Weighted cluster bounds for the t–J–V model on the triangular lattice at n = 3/4

Spin-½ electrons move on an infinite two-dimensional lattice, and the operators c are projected so that no site is doubly occupied. The bond vectors, in the lattice basis, are (1,0), (0,1), (1,1). Each site has six bonds.

  H = Σ_bonds [−t T_ij + V n_i n_j + J(S_i·S_j − (1/4) n_i n_j)],

with T_ij = Σ_σ (c†_iσ c_jσ + h.c.), n_i = n_i↑ + n_i↓ and S_i the spin at i. Here t = 1, V = 3 and J = 0.4. There are n = 3/4 electrons per site, and e is the ground-state energy per site. How well do clusters of 2 to 10 sites bound e from below?

Bounds are rounded outwards (lower ones down, upper ones up), and a tiny safety margin can shift even round values. Unless stated otherwise, gaps and percentages come from the printed numbers.

Single bonds. First write H as a sum of two-site operators h.
  3 per cell: h = −T_12 + 0.4 S_1·S_2 + 2.9 n_1 n_2. With N = 0 to 2 electrons the lowest levels are 0, −1 and 2.6.
A bond holds N = 3/2 on average, and the cheapest mixture has N = 1 and 2, with weights 1/2 and 1/2, so e ≥ 3 × [1/2 × (−1) + 1/2 × (2.6)] = 2.4000.

Upper bounds come from trial states. Uncorrelated sites, filled at random, have energy 4.89375. A Fermi sea with one fixed spin direction on each site in a tripled cell (a net spin of 0.04 per site, densities that differ by up to 0.59 on equivalent sites) gives e ≤ 4.0335. Separate strips holding 5/6 of the bonds, in matrix-product states of bond dimension 120, give e ≤ 3.7929. A gap is the distance from a lower bound to 3.7929, relative to the energy 4.89375 − 3.7929 ≈ 1.1009 gained over the uncorrelated sites.

Anderson's clusters. Averaging a ground state over the lattice's symmetries keeps its energy and gives equivalent terms equal means. So if a cluster operator h has the same total coefficient, for each type of term, as one cell of H − μ Σ n_i, then e − 0.75μ = ⟨h⟩, which is at least the lowest level λ of h over all sectors of particle number and Sᶻ. Each bound has its own best μ, and a cluster's means refer to a mixture of the lowest states of h with the right density. The table gives the lower bound on e when each total is shared equally, and when the shares are optimized. Sites are named by position, so 10 is the site at (1,0).
row | sites | shape | bonds | largest sector | equal weights | optimized | gap | seconds
(a) | 00 01 11 | triangle | 3 | 6 | 2.5499 | 2.5499 | 113% | <0.1
(b) | 00 01 10 11 | two triangles | 5 | 12 | 2.2525 | 2.9479 | 77% | <0.1
(c) | 00 01 02 11 12 | three triangles | 7 | 30 | 2.3077 | 3.1181 | 61% | 0.1
(d) | 00 01 02 11 12 22 | four triangles | 9 | 90 | 2.3927 | 3.2332 | 51% | 0.1
(e) | 00 01 10 11 12 21 | four triangles | 9 | 90 | 2.1553 | 3.2440 | 50% | 0.3
(f) | 00 01 10 11 12 21 22 | six triangles | 12 | 210 | 2.4990 | 3.4007 | 36% | 0.2
(g) | 00 01 02 10 11 12 21 22 | seven triangles | 14 | 560 | 2.3589 | 3.4094 | 35% | 2
(h) | 00 01 02 10 11 12 21 22 23 | eight triangles | 16 | 1680 | 2.3320 | 3.4207 | 34% | 7
(i) | 00 01 02 10 11 12 13 21 22 23 | ten triangles | 19 | 4200 | 2.5489 | 3.4506 | 31% | 6
With equal weights (b), (c), (d), (e), (f), (g), (h) and (i) each lose to some smaller cluster. Optimized, (b) with 4 sites beats every equal-weight row.

Number the sites as listed, from 1. Row (b) has bonds 12 13 14 24 34. Its optimized weights, at μ = 18.93, round to
  h = −2.52(T_12 + T_13 + T_24 + T_34)/4 − 0.48 T_14 + 1.62(S_1·S_2 + S_1·S_3 + S_2·S_4 + S_3·S_4)/4 − 0.42 S_1·S_4 + 8.19(n_1 n_2 + n_1 n_3 + n_2 n_4 + n_3 n_4)/4 + 0.51 n_1 n_4 − 10.7(n_1 + n_4)/2 − 8.23(n_2 + n_3)/2.
With 0, 1, 2, … electrons the lowest levels are about 0.00, −6.50, −10.72, −11.250, −11.15. The proved minimum gives e ≥ −11.2504 + 18.93 × 0.75 = 2.9471. A separate certificate, not shown, has less rounded coefficients, and its own minimum over all particle numbers gives 2.9479.

Row (d) has bonds 12 14 23 24 25 35 45 46 56. Its optimized weights, at μ = 17.28, round to
  h = −1.83(T_12 + T_14 + T_23 + T_35 + T_46 + T_56)/6 − 1.17(T_24 + T_25 + T_45)/3 + 0.8(S_1·S_2 + S_1·S_4 + S_2·S_3 + S_3·S_5 + S_4·S_6 + S_5·S_6)/6 + 0.4(S_2·S_4 + S_2·S_5 + S_4·S_5)/3 + 4.71(n_1 n_2 + n_1 n_4 + n_2 n_3 + n_3 n_5 + n_4 n_6 + n_5 n_6)/6 + 3.99(n_2 n_4 + n_2 n_5 + n_4 n_5)/3 − 4.57(n_1 + n_3 + n_6)/3 − 12.71(n_2 + n_4 + n_5)/3.
The levels are about 0.00, −5.12, −8.30, −9.37, −9.727, −9.727, −8.88. The proved minimum gives e ≥ −9.7270 + 17.28 × 0.75 = 3.2330. A separate certificate with less rounded coefficients gives 3.2332.

Row (e) has bonds 12 13 14 24 25 34 36 45 46. Its optimized weights, at μ = 16.91, round to
  h = −0.39(T_12 + T_13)/2 − 0.51 T_14 − 0.82(T_24 + T_34)/2 − 0.25(T_25 + T_36)/2 − 1.03(T_45 + T_46)/2 + 0.05(S_1·S_2 + S_1·S_3)/2 + 0.3 S_1·S_4 + 0.29(S_2·S_4 + S_3·S_4)/2 − 0.01(S_2·S_5 + S_3·S_6)/2 + 0.57(S_4·S_5 + S_4·S_6)/2 + 1.03(n_1 n_2 + n_1 n_3)/2 + 1.59 n_1 n_4 + 2.74(n_2 n_4 + n_3 n_4)/2 + 0.8(n_2 n_5 + n_3 n_6)/2 + 2.54(n_4 n_5 + n_4 n_6)/2 − 2.46 n_1 − 4.36(n_2 + n_3)/2 − 7.03 n_4 − 3.06(n_5 + n_6)/2.
The levels are about 0.00, −7.25, −8.67, −9.32, −9.439, −9.438, −8.62. The proved minimum gives e ≥ −9.4393 + 16.91 × 0.75 = 3.2432. A separate certificate with less rounded coefficients gives 3.2440.

Row (h) has bonds 12 14 15 23 25 26 36 45 47 56 57 58 68 69 78 89. In its certificate, at μ = 16.71, h is the sum over rows of the coefficient times the average of the operators.
operators | equal share | mean at equal shares (uncertified) | optimized coefficient, rounded
T_ij, total −3:
  T_12, T_78 | 1/8 | 0.14 | −0.21
  T_14, T_47 | 1/8 | 0.12 | −0.18
  T_15, T_57 | 1/8 | 0.30 | −0.61
  T_23, T_89 | 1/8 | 0.12 | −0.09
  T_25, T_58 | 1/8 | 0.30 | −0.75
  T_26, T_68 | 1/8 | 0.49 | −0.27
  T_36, T_69 | 1/8 | 0.28 | −0.14
  T_45 | 1/16 | 0.32 | −0.31
  T_56 | 1/16 | 0.21 | −0.44
S_i·S_j, total 1.2:
  S_1·S_2, S_7·S_8 | 1/8 | −0.23 | 0
  S_1·S_4, S_4·S_7 | 1/8 | −0.39 | 0.03
  S_1·S_5, S_5·S_7 | 1/8 | −0.03 | 0.42
  S_2·S_3, S_8·S_9 | 1/8 | −0.50 | −0.03
  S_2·S_5, S_5·S_8 | 1/8 | −0.01 | 0.41
  S_2·S_6, S_6·S_8 | 1/8 | −0.02 | −0.06
  S_3·S_6, S_6·S_9 | 1/8 | −0.07 | 0.01
  S_4·S_5 | 1/16 | −0.02 | 0.22
  S_5·S_6 | 1/16 | −0.01 | 0.2
n_i n_j, total 8.7:
  n_1 n_2, n_7 n_8 | 1/8 | 0.76 | 0.65
  n_1 n_4, n_4 n_7 | 1/8 | 0.85 | 0.51
  n_1 n_5, n_5 n_7 | 1/8 | 0.11 | 1.79
  n_2 n_3, n_8 n_9 | 1/8 | 0.80 | 0.5
  n_2 n_5, n_5 n_8 | 1/8 | 0.09 | 1.89
  n_2 n_6, n_6 n_8 | 1/8 | 0.12 | 0.85
  n_3 n_6, n_6 n_9 | 1/8 | 0.21 | 0.59
  n_4 n_5 | 1/16 | 0.11 | 0.87
  n_5 n_6 | 1/16 | 0.03 | 1.05
n_i, total −16.71:
  n_1, n_7 | 2/9 | 0.93 | −2.7
  n_2, n_8 | 2/9 | 0.83 | −3.7
  n_3, n_9 | 2/9 | 0.97 | −1.01
  n_4 | 1/9 | 0.92 | −1.27
  n_5 | 1/9 | 0.15 | −5.58
  n_6 | 1/9 | 0.24 | −2.45
The levels are about 0.00, −5.78, −7.45, −8.15, −8.75, −9.04, −9.110, −9.114, −9.080, −8.44. The proved minimum gives e ≥ −9.1137 + 16.71 × 0.75 = 3.4188. A separate certificate with less rounded coefficients gives 3.4207. Equal weights let ⟨n_3⟩ exceed ⟨n_5⟩ by 0.82, and the optimum brings both to about 0.75.

Reweighting (h) gains 1.0887, or 75% of its gap at equal weights. By the unrounded bounds of separate runs, reweighting only n_i gives 88% of that gain, only n_i n_j gives 84%, only T_ij gives 22% and only S_i·S_j gives 19%. Reweighting all but n_i gives 92%, all but n_i n_j gives 98%, all but T_ij gives 96% and all but S_i·S_j gives 97%.

The gap 0.3722 of (h) splits among the terms of H by the difference of their uncertified means:
term | coefficient per site | mean in the bound | in the best trial state | part of the gap
T_ij | −3 | 0.31591 | 0.22852 | 0.262
S_i·S_j | 1.2 | −0.13124 | −0.10155 | 0.036
n_i n_j | 8.7 | 0.52023 | 0.52876 | 0.074

Result: 3.4506 ≤ e ≤ 3.7929, a gap of 31%. The lower bound comes from row (i), by a separate certificate that is not shown. The best mean-field energy found, 4.0335, is too high by 0.2406 to 0.5829.